12 repelling beads joined by 11 springs into a tree

Classical beads a to l move in three dimensions. Each of the springs ab, bc, bl, cd, ce, cf, cg, ch, ci, cj, ck has the energy r²/2, and each of the 66 pairs of beads adds −ln r, r being their distance. Springs can cross. Enclose the lowest energy E₀.

Bounds are rounded outwards (lower ones down, upper ones up), the best c down, and energies in other dimensions up. Unless stated otherwise, gaps come from the printed bounds.

For any w > 0, −ln r ≥ m(w) − wr²/2 with m = (1 + ln w)/2, and equality at w = 1/r². Giving each pair a weight w leaves Σ m(w) plus a quadratic form in the positions, with the matrix Ω = L − L(w), where L is the springs' graph Laplacian and L(w) that of the weights. So Ω ⪰ 0 proves E₀ ≥ Σ m(w).

Equal weights. The degrees are 1, 3, 9, 1, 1, 1, 1, 1, 1, 1, 1, 1, and det(λ − L) = λ(λ − 1)⁸(λ³ − 14λ² + 41λ − 12). Its lowest nonzero root, 0.3287, must cover the eigenvalue 12w of L(w), so w = 0.02739 (rounded down) and E₀ ≥ −85.73.

Paths. There are 11, 39, 16 pairs at graph distances D = 1, 2, 3. Try w = c/D². By Cauchy–Schwarz a pair's r² is at most D times the sum of r² along a shortest path, so it loads each spring there by c/D, shared equally among such paths. The loads, divided by c, are
bc: 1 + 10/2 + 16/3 = 11.3333
cd ce cf cg ch ci cj ck: 1 + 8/2 + 2/3 = 5.6667
ab bl: 1 + 2/2 + 8/3 = 4.6667
Loads up to 1 keep Ω ⪰ 0, so c ≈ 0.08824. The unrounded c gives m ≈ −0.7139, −1.4070, −1.8125 and E₀ ≥ −91.73. Testing Ω directly allows c = 0.1572, for −72.67.

Free weights. E is convex in the Gram matrix of the beads, so its minimum in 11 dimensions is easy to find, and its unrounded distances give the best w, here rounded down.
pairs | D | r | w | m | r in 3D
ab bl | 1 | 1.958 | 0.26 | −0.1735 | 1.97
bc | 1 | 4.156 | 0.0579 | −0.9245 | 4.24
cd ce cf cg ch ci cj ck | 1 | 2.266 | 0.194 | −0.3199 | 2.12–2.37
ac cl | 2 | 5.939 | 0.0283 | −1.2824 | 6.04
al | 2 | 1.924 | 0.27 | −0.1547 | 1.90
bd be bf bg bh bi bj bk | 2 | 5.199 | 0.037 | −1.1484 | 4.31–6.28
de df dg dh di dj dk ef eg eh ei ej ek fg fh fi fj fk gh gi gj gk hi hj hk ij ik jk | 2 | 3.321 | 0.0906 | −0.7007 | 2.41–4.15
ad ae af ag ah ai aj ak dl el fl gl hl il jl kl | 3 | 6.850 | 0.0213 | −1.4245 | 5.83–8.12
Ω has the diagonal 0.271, 2.126, 7.334, 0.092, 0.092, 0.092, 0.092, 0.092, 0.092, 0.092, 0.092, 0.271, and exact elimination finds only the positive pivots 0.271, 0.108, 0.383, 0.001, 0.001, 0.001, 0.001, 0.001, 0.001, 0.0009, 0.0003. So E₀ ≥ −58.15. Weights of 14 digits (0.01 s) give −58.11, and with the best of 150 descents in 3D,
−58.11 ≤ E₀ ≤ −56.19.

Relative to the spring energy, which the virial theorem fixes at 33, the gap is 90% with equal weights, 108% with paths, 50% with the best c and 5.8% with free weights. The relaxed optimum spans 9 dimensions (numerically), with Σx² = 77.6, 5.51, 5.51, 5.51, 5.51, 5.51, 5.51, 5.51, 1.85 along its principal axes. The trial has Σx² = 88.2, 16.6, 14.9. Of the gap, from unrounded values, under 0.1% is the quadratic form Ω, and the tangents lose over 99.9%, led by the rows of de (73.2%), ad (14.8%) and bd (11.0%). The best energies found in 1D (−42.77) and in 2D (−53.31) obey the same bound.